Where are the electrons of Bi⁵⁶⁺?

Bi⁵⁶⁺ (cobalt-like bismuth) has 27 electrons and a fixed nucleus, with H = Σᵢ(−½∇ᵢ² − 83/rᵢ) + W (continuum, nonrelativistic, atomic units), where W sums 1/rᵢⱼ over 351 pairs. Let n count the electrons within R of the nucleus. Bound ⟨n⟩ in an exact ground state, of energy E, for R = 0.024, 0.087, 0.13 and 0.27 bohr.

Bounds are rounded outwards (lower ones down, upper ones up). The gap and percentages come from the printed numbers.

The Hartree–Fock determinant [Ar] 3d⁹ ²D gives E ≤ −17516. So for any number t, a lower bound L on H + tn gives, in the ground state, t⟨n⟩ ≥ L − E ≥ L + 17516. Smearing the 27 electrons to Gaussians of width s lowers their repulsion, and their difference from a screening charge (charges q shaped like exp(−r²/a²)) has a positive Coulomb energy. Dropping that square gives Onsager's inequality W ≥ Σᵢu(rᵢ) − D, with u(r) = maxₛ[Σq erf(r/√(a² + s²))/r − 1/(√(2π)s)] and D = ΣΣqq′/√(π(a² + a′²)). That leaves independent electrons, whose lowest levels we add up. At t = 0, (q, a) = (2, 0.019), (7, 0.056), (17.9, 0.15) gives D ≤ 2702.59 (the unrounded sum of self-energies near 84.0, 349, 852 and cross terms near 267, 267, 883). At a few radii, with one term for each Gaussian and the smeared electron's self-energy last, adding the terms as rounded:

r | best s | u(r) | screened charge 83 − ru
0.01 | 0.012 | 94 + 137 + 134 − 33 = 332 | 79.7
0.02 | 0.015 | 76 + 131 + 133 − 27 = 313 | 76.7
0.05 | 0.024 | 39.2 + 105.6 + 128.3 − 16.6 = 256.5 | 70.2
0.1 | 0.039 | 20.0 + 67.3 + 114.3 − 10.2 = 191.4 | 63.9
0.2 | 0.071 | 10.0 + 34.9 + 81.6 − 5.6 = 120.9 | 58.8
0.5 | 0.22 | 3.99 + 13.97 + 35.52 − 1.81 = 51.67 | 57.2

Lower bounds on the filled levels of −½∇² − 83/r + u are 1s² −3128.59, 2s² −634.61, 2p⁶ −618.19, 3s² −237.67, 3p⁶ −230.10, 3d⁹ −216.15, so E ≥ −15036.83 − 2702.59 ≥ −17740. That gap, 224 or 1.3% of the upper bound's size, gets divided by t, so t can't be small, while a large t distorts the atom.

The term tn is a barrier of radius R for t > 0, which bounds the count from below, and a well for t < 0, which bounds it from above. The screening is refitted each time. The table has the best t tried from a round series, and, if that gives information, a smaller and a larger one.

R | t | L | count
0.024 | 700 | −16430 | ≥ 1.5
0.024 | 1500 | −15096 | ≥ 1.6
0.024 | 3000 | −13203 | ≥ 1.4
0.024 | −500 | −18761 | ≤ 2.5
0.024 | −1000 | −19861 | ≤ 2.4
0.024 | −2000 | −22360 | ≤ 2.5
0.087 | 150 | −16306 | ≥ 8.0
0.087 | 300 | −15022 | ≥ 8.3
0.087 | 700 | −12646 | ≥ 6.9
0.087 | −100 | −18784 | ≤ 12.7
0.087 | −200 | −19911 | ≤ 12.0
0.087 | −500 | −23964 | ≤ 12.9
0.13 | 70 | −16749 | ≥ 10.9
0.13 | 150 | −15729 | ≥ 11.9
0.13 | 300 | −14027 | ≥ 11.6
0.13 | −70 | −18845 | ≤ 19.0
0.13 | −150 | −20266 | ≤ 18.4
0.13 | −300 | −23278 | ≤ 19.3
0.27 | 50 | −16459 | ≥ 21.1
0.27 | 100 | −15255 | ≥ 22.6
0.27 | 200 | −13532 | ≥ 19.9
0.27 | −1000 | −44545 | ≤ 27.1 (no information)

For the barrier of height 150 and radius 0.13, (q, a) = (1.8, 0.018), (5.9, 0.052), (19.1, 0.17) gives D ≤ 2354.95 and, per electron, the lower bounds 1s² −3005.51, 2s² −513.49, 2p⁶ −494.42, 3s² −224.28, 3p⁶ −212.92, 3d⁹ −182.58, so H + tn ≥ −13373.82 − 2354.95 ≥ −15729. Hence ⟨n⟩ ≥ (−15729 + 17516)/150 ≥ 11.9. Keeping the screening of t = 0 would give only 11.7.

For the well of depth 150 and radius 0.13, (q, a) = (2.1, 0.019), (7.2, 0.059), (17.4, 0.12) gives D ≤ 3121.44 and, per electron, the lower bounds 1s² −3249.22, 2s² −756.77, 2p⁶ −741.48, 3d¹⁰ −284.81, 3p⁶ −262.68, 3s −259.24, so H + tn ≥ −17144.28 − 3121.44 ≥ −20266. Hence ⟨n⟩ ≤ (−20266 + 17516)/(−150) ≤ 18.4. Keeping the screening of t = 0 would give only 18.6.

Taking the best rows, and that the count lies between 0 and 27:

R | subshells with ⟨r⟩ < R | determinant's count | certified count | enclosed charge 83 − ⟨n⟩
0.024 | 1s | 2.0 | 1.6 to 2.4 | 80.6 to 81.4
0.087 | 1s 2s 2p | 10.0 | 8.3 to 12.0 | 71.0 to 74.7
0.13 | 1s 2s 2p | 14.7 | 11.9 to 18.4 | 64.6 to 71.1
0.27 | 1s 2s 2p 3s 3p 3d | 25.9 | 22.6 to 27.0 | 56.0 to 60.4

The intervals span 40%, 37%, 44% and 17% of the determinant's counts. On average at most 4.4 electrons lie beyond 0.27 bohr.